Consistent marginals for a spin-(1, ½) Heisenberg strip with two sites, one hexagon and two heptagons per cell

Each cell n ∈ ℤ has spins aₙ and bₙ of lengths 1 and ½ (ħ = 1), and

H = Σₙ [aₙ·bₙ₊₁ + bₙ·aₙ₊₂ + aₙ·aₙ₊₂].

Bound the ground-state energy per cell, e, by requiring a cluster's density matrix to look translation invariant.

Gaps and percentages come from the printed, rounded numbers, unless stated otherwise.

On the consecutive sites a₁, b₁, a₂, b₂, a₃ (written a₁…a₃), sharing each term equally among its copies gives

K = a₁·b₂ + b₁·a₃ + a₁·a₃,

whose translates add up to H. The lowest sectors of K begin at −2.571 for total spin 0 (4 multiplets), −2 − √2 ≈ −3.4142 for 1 (9) and −2.571 for 2 (8). So e ≥ −3.415 (bounds are verified and rounded outwards). Averaged over translations, the true state has the same reduced density matrix (marginal) on a₁b₁a₂ and a₂b₂a₃, and minimizing ⟨K⟩ under that condition raises the bound to −3.111. To see what matters, each row below requires one more operator to have the same mean on all its copies in the cluster. Each was picked for its gain and simplicity, from up to 13 tried at that step.

operator | copies' means in the previous optimal density matrix | e ≥ | part of the full gain so far | lost if only this row is dropped (from unrounded values)
aₙ·bₙ | 0.46, 0.00 | −3.253 | 53% | 2%
bₙ·aₙ₊₁ | −0.15, 0.35 | −3.144 | 89% | 2%
{bₙ·aₙ, aₙ·aₙ₊₁} (anticommutator) | 0.08, 0.25 | −3.124 | 96% | 4%
{aₙ·aₙ₊₁, aₙ₊₁·bₙ} (anticommutator) | 0.14, 0.02 | −3.111 | 100% | 4%

The multipliers of these conditions add terms that cancel between translates. Rounded, they give the certificate

K′ = a₁·b₂ + b₁·a₃ + a₁·a₃ + 0.25 a₁·b₁ − 0.25 a₂·b₂ − 0.25 b₁·a₂ + 0.25 b₂·a₃ − 0.25 {b₁·a₁, a₁·a₂} + 0.25 {b₂·a₂, a₂·a₃} + 0.25 {a₁·a₂, a₂·b₁} − 0.25 {a₂·a₃, a₃·b₂}.

The lowest sectors of K′ begin at −2.861 for total spin 0, −3.1132 for 1 and −2.743 for 2. So e ≥ −3.114. The last row's −3.111 uses the multipliers before rounding, in a separate certificate.

Matrix-product states of bond dimension χ give e ≤ −1.906 (χ = 2), −2.108 (χ = 4), −2.168 (χ = 8), −2.208 (χ = 16) and −2.288 (χ = 32). The best product state found has −1.806, so the correlation energy is about 0.482. The table's three lower bounds impose no condition, equal means for the terms of H, and equal marginals. The gap from the third to −2.288 is given relative to the correlation energy.

best cluster tried of each length | states | no condition | terms of H | marginals | gap | time
a₁…a₃ | 108 | −3.415 | −3.415 | −3.111 | 171% | 0.1 s
a₁…b₃ | 216 | −3.44301 | −3.415 | −3.011 | 150% | 0.1 s
a₁…a₄ | 648 | −3.139 | −3.051 | −2.822 | 111% | 0.2 s
a₁…b₄ | 1296 | −3.026 | −2.958 | −2.705 | 87% | 0.4 s
a₁…a₅ | 3888 | −2.688 | −2.611 | −2.470 | 38% | 5 s

Hence −2.470 ≤ e ≤ −2.288. The lower bound comes from the marginals on a₁…a₅, by a separate certificate that is not printed. On a₁…a₅, operators outside H close 44% of the gap left at −2.611.

uncertified mean | optimum on 5 spins | on 9 | trial state
aₙ·bₙ₊₁ | −0.929 | −0.652 | −0.594
bₙ·aₙ₊₂ | −0.929 | −0.652 | −0.594
aₙ·aₙ₊₂ | −1.253 | −1.165 | −1.102
aₙ·bₙ | 0.236 | 0.289 | 0.285
bₙ·aₙ₊₁ | 0.236 | 0.289 | 0.285
{bₙ·aₙ, aₙ·aₙ₊₁} | 0.093 | 0.251 | 0.262
{aₙ·aₙ₊₁, aₙ₊₁·bₙ} | 0.093 | 0.251 | 0.262

The optimum has entropy 1.58 bits on a₁…a₃ but 3.85 on a₁b₁a₂, a drop that no translation-invariant state can have. On a₁…a₅ the drop is 0.55 bits.